Bounds on the magnetization curve of the spin-1/2 Heisenberg antiferromagnet on the rectangular lattice, J = (1, 3/4)

Spins 1/2 sit on the infinite rectangular lattice (a square lattice of coupled chains). Its 2D cell has one site (A), and A(1,0) is A shifted by (1,0) cells. Each cell's two bonds form two symmetry classes:
class 1, J₁ = 1: A–A(1,0) (making chains)
class 2, J₂ = 3/4: A–A(0,1) (making chains)
H = Σ J Sᵢ·Sⱼ − h Σ Sᶻᵢ counts each bond once, with ħ = 1. Bound the ground-state energy per site e at every h ≥ 0, and the field h* at which all spins become polarized.

Decimal bounds and ranges are rounded outwards (lower ends down, upper ends up). Gaps and the trial energy's size come from the rounded bounds.

Let c₁, c₂ be the mean of ⟨S·S⟩ over each class, and m that of ⟨Sᶻ⟩. Then e = c₁ + (3/4)c₂ − hm. A piece with total spin T has Tᶻ ≤ T, so any rising line under its levels, plotted against T, is an operator inequality in Tᶻ. Averaged over the piece's symmetry copies, it holds for these means in any state. S₁, S₂, … are a piece's spins as listed, and a sum of spins shares its letter with its quantum number.

The bond A–A(1,0) has levels −3/4, 1/4 at T = 0, 1, so c₁ ≥ max[−3/4, 2m − 3/4].
The bond A–A(0,1) likewise gives c₂ ≥ max[−3/4, 2m − 3/4].
(a) On the four-arm star {A, A(1,0), A(−1,0), A(0,1), A(0,−1)}, K = S₂+S₃+S₄+S₅ and T = S₁+K give S₁·K = (1/2)T(T+1) − (1/2)K(K+1) − 3/8. Its lowest level for each T is −1, −3/2, 1 at T = 1/2, 3/2, 5/2, and Tᶻ averages to 5m. So
  2c₁ + 2c₂ ≥ max[−3/2, (25/2)m − 21/4].
(b) On the square {A, A(1,1), A(1,0), A(0,1)} (opposite corners first), K = S₁+S₂, L = S₃+S₄ and T = K+L give K·L = (1/2)T(T+1) − (1/2)L(L+1) − (1/2)K(K+1). Its lowest level for each T is −2, −1, 1 at T = 0, 1, 2, and Tᶻ averages to 4m. So
  2c₁ + 2c₂ ≥ max[−2, 4m − 2, 8m − 3].

Minimizing e under these, with c₁ ≤ 1/4, c₂ ≤ 1/4 and |m| ≤ 1/2, gives a broken line:
h | optimal c₁, c₂ | optimal m | e ≥
0 to 1/2 | −3/4, 0 | 0 | −3/4
1/2 to 2 | −1/2, −1/4 | 1/8 | −11/16 − (1/8)h
2 to 7/2 | −1/4, −1/4 | 1/4 | −7/16 − (1/4)h
above 7/2 | 1/4, 1/4 | 1/2 | 7/16 − (1/2)h
As e is concave in h, and its slope is at least −1/2, only the corners need proof, each by a positive combination of the inequalities:
  h = 0: e = (1/4)c₁ + (3/4)(c₁ + c₂) ≥ −3/16 − 9/16 = −3/4
  h = 1/2: e = (1/4)(c₁ − 2m) + (3/4)(c₁ + c₂) ≥ −3/16 − 9/16 = −3/4
  h = 2: e = (1/4)(c₁ − 2m) + (3/4)(c₁ + c₂ − 2m) ≥ −3/16 − 3/4 = −15/16
  h = 7/2: e = (c₁ − 2m) + (3/4)(c₂ − 2m) ≥ −3/4 − 9/16 = −21/16

Trial states give upper bounds. In the cone state the spins have an azimuth advancing by 180° and 180° per cell along the axes, and one polar angle θ. So e ≤ −(7/16) sin²θ + (7/16) cos²θ − (1/2)h cos θ, which is least at cos θ = (2/7)h, up to 1.
State 1 has all spins up: c₁ = 1/4, c₂ = 1/4 and m = 1/2, so e ≤ 7/16 − (1/2)h.

The pieces are added one at a time below. Gaps are relative to 0.437, the size of the trial energy at h = 0. The last column is what the inequalities allow once e is at most the trial energy, before that is rounded.
h | e ≥ from bonds | with (a) | with (b) | e ≤ | gap | m over its saturated value
0 | −1.313 | −0.750 | −0.750 | −0.437 (cone) | 72% | ≤ 0.50
0.5 | −1.313 | −0.750 | −0.750 | −0.455 (cone) | 68% | ≤ 0.58
1 | −1.313 | −0.844 | −0.813 | −0.508 (cone) | 70% | ≤ 0.65
1.5 | −1.313 | −0.938 | −0.875 | −0.598 (cone) | 63% | ≤ 0.72
2 | −1.313 | −1.032 | −0.938 | −0.723 (cone) | 49% | ≤ 0.79
2.5 | −1.313 | −1.125 | −1.063 | −0.883 (cone) | 41% | 0.13 to 0.86
3 | −1.313 | −1.219 | −1.188 | −1.080 (cone) | 25% | 0.28 to 0.93

Above h = 7/2 the lower bound equals the polarized state's energy, so h* ≤ 7/2 = 3.5. The cone is lower than that state up to h = 7/2. So h* = 7/2 exactly.